Lehmann's bounds on three ¹Σ⁺ levels of CH⁵⁺ at R = 2 bohr

Two electrons move in the continuum around fixed nuclei: C and H are a distance R apart, where R = 2. In atomic units Ĥ = h₁ + h₂ + 1/r₁₂, with h = −∇²/2 − 6/r_C − 1/r_H. Energies omit the nuclear repulsion, 6/2 = 3. The point group is C∞v, of whose rotations about the z axis only multiples of 45° are used to sort the states. In the sector ¹Σ⁺ (totally symmetric), the levels are E₀ ≤ E₁ ≤ …, with each multiplet counted once. Enclose the lowest few together.

Energy bounds are rounded outwards (lower ones and ρ down, upper ones up), and certified gaps are rounded up. Heights above E₀ and their percentages come from the printed bounds.

The states of h below −1.24 are counted by the eigenvalues above 1 of its Birman–Schwinger kernel. Expanding that in 1300 Sturmians, with a bound on the rest, shows that eigenvalue number 31 is at most 0.939, so there are only 30: 10×σ + 6×π + 3×δ + φ. Gaussian orbitals |i⟩ approximate those, and 5×σ + 3×π + δ more allow for correlation. Bounds on their residuals prove h ≥ Σ eᵢ|i⟩⟨i| − 1.24(1 − P), where P projects on all 43. These are the main ones used below, with their radius about the centre of charge, their mean inverse distance from each kind of centre (which shows where they sit) and their e:

orbital | √⟨r²⟩ | ⟨1/r_C⟩ | ⟨1/r_H⟩ | e
1σ | 0.406 | 6.00 | 0.50 | −18.501
2σ | 0.896 | 1.46 | 0.69 | −5.165
3σ | 1.17 | 1.51 | 0.40 | −4.896
4σ | 1.8 | 0.70 | 1.33 | −3.088
5σ | 2.0 | 0.68 | 0.45 | −2.429
6σ | 2.4 | 0.69 | 0.29 | −2.284
7σ | 2.5 | 0.53 | 0.70 | −1.718

Without repulsion a configuration has its bare energy, the sum of its e. A state with an electron outside P is only known to lie above −18.501 − 1.24 = −19.741, a ceiling on every bound from these orbitals. Bazley's projection restores part of the repulsion: by Cauchy–Schwarz, 1/r₁₂ is at least the operator that is (Q r₁₂ Q)⁻¹ on a set Q of configurations and 0 elsewhere, so that replacement lowers every level.

Alone in Q, a configuration is lifted by 1/⟨r₁₂⟩, which is less than its true ⟨1/r₁₂⟩, while the others stay at their bare energies. The lowest few are:

sector | configuration | bare | ⟨r₁₂⟩ | bare + 1/⟨r₁₂⟩ | ⟨1/r₁₂⟩
¹Σ⁺ | (1σ)² | −18.501 − 18.501 = −37.002 | 0.3646 | −34.26 | 3.75
¹Σ⁺ | 1σ 2σ | −18.501 − 5.165 = −23.666 | 0.9548 | −22.62 | 1.45
¹Σ⁺ | 1σ 3σ | −18.501 − 4.896 = −23.397 | 0.9456 | −22.34 | 1.48
¹Σ⁺ | 1σ 4σ | −18.501 − 3.088 = −21.589 | 1.899 | −21.06 | 0.698
¹Σ⁺ | 1σ 5σ | −18.501 − 2.429 = −20.930 | 1.932 | −20.41 | 0.669
¹Σ⁺ | 1σ 6σ | −18.501 − 2.284 = −20.785 | 2.096 | −20.31 | 0.675
¹Σ⁺ | 1σ 7σ | −18.501 − 1.718 = −20.219 | 2.467 | −19.81 | 0.533

That projection supplies a ρ ≤ Eₙ. Take the lowest n Ritz functions ψ of K correlated Gaussians, with upper bounds λ and residuals r = (Ĥ − λ)ψ. If their matrix of (Ĥ − x)(Ĥ − ρ) has k negative eigenvalues, then at least k levels lie between x and ρ, so Eₙ₋ₖ > x. That is Lehmann's bound. Even with half its kinetic energy, h is certified to stay above −38. So with T the electrons' kinetic energy and any s > 0, Ĥ + c ≥ (T + s)/2 for c = 76 + s/2. Dividing the product by Ĥ + c gives a weighted bound, in which (ρ + c)μ takes the place of ‖r‖² when x is near λ, for a certified μ ≥ 2⟨r|(T + s)⁻¹|r⟩. For comparison, "one by one" estimates the gap from applying that to single functions from the top down, each taking as its ρ the better of the result for the level above and Bazley's bound on it.

¹Σ⁺ has 15·16/2 (σ⊗σ) + 9·10/2 (π⊗π) + 4·5/2 (δ⊗δ) + 1·2/2 (φ⊗φ) = 176 configurations. With Q made from the lowest orbitals:

orbitals | size of Q | E₀ ≥ | E₁ ≥ | E₂ ≥ | E₃ ≥
1 | 1 | −34.260 | −23.666 | −23.397 | −21.589
2 | 3 | −34.225 | −23.397 | −22.601 | −21.589
4 | 4 | −34.219 | −23.397 | −22.597 | −21.589
5 | 7 | −34.176 | −22.606 | −22.285 | −21.589
8 | 13 | −34.169 | −22.578 | −22.279 | −21.016
13 | 22 | −34.159 | −22.559 | −22.278 | −21.016
18 | 47 | −34.146 | −22.548 | −22.237 | −20.989
30 | 83 | −34.139 | −22.543 | −22.224 | −20.989
35 | 126 | −34.035 | −22.482 | −22.152 | −20.949
43 | 176 | −33.635 | −22.407 | −22.074 | −20.921

Take n = 3, ρ = −20.921, s = 20 and c = 86. In brackets is each Ritz value's gap to its weighted lower bound, with both rounded outwards:

K | λ₀ | λ₁ | λ₂ | seconds
12 | −33.342 (7.451) | −22.157 (13.882) | −21.800 (12.339) | 0.2
24 | −33.392 (0.195) | −22.340 (2.750) | −22.013 (2.323) | 0.4
48 | −33.405 (0.019) | −22.370 (0.426) | −22.036 (0.398) | 1
96 | −33.4064 (0.0016) | −22.374 (0.031) | −22.039 (0.032) | 2.7
192 | −33.40652 (0.00015) | −22.3748 (0.0050) | −22.0397 (0.0048) | 9.2
384 | −33.406535 (0.000020) | −22.37490 (0.00066) | −22.03976 (0.00074) | 37

At K = 384, the certified gaps compare with the estimates from the matrix's diagonal alone:

level | ‖r‖²/(ρ − λ) | unweighted gap | μ(ρ + c)/(ρ − λ) | weighted gap | one by one
E₀ | 6.34/12.485535 ≈ 0.51 | 0.52 | 3.65×10⁻⁶·65.079/12.485535 ≈ 1.9×10⁻⁵ | 0.000020 | 2.1×10⁻⁵
E₁ | 7.27/1.45390 ≈ 5.0 | 6.4 | 1.45×10⁻⁵·65.079/1.45390 ≈ 0.00065 | 0.00066 | 0.0028
E₂ | 7.41/1.11876 ≈ 6.6 | 5.4 | 1.25×10⁻⁵·65.079/1.11876 ≈ 0.00073 | 0.00074 | 0.00073

level | leading configurations (uncertified) | best enclosure | height above E₀
E₀ | (1σ)² 99% | [−33.406555, −33.406535] | —
E₁ | 1σ 2σ 91% | [−22.37556, −22.37490] | [11.030975, 11.031655] (±0.0031%)
E₂ | 1σ 3σ 92% | [−22.04050, −22.03976] | [11.366035, 11.366795] (±0.0033%)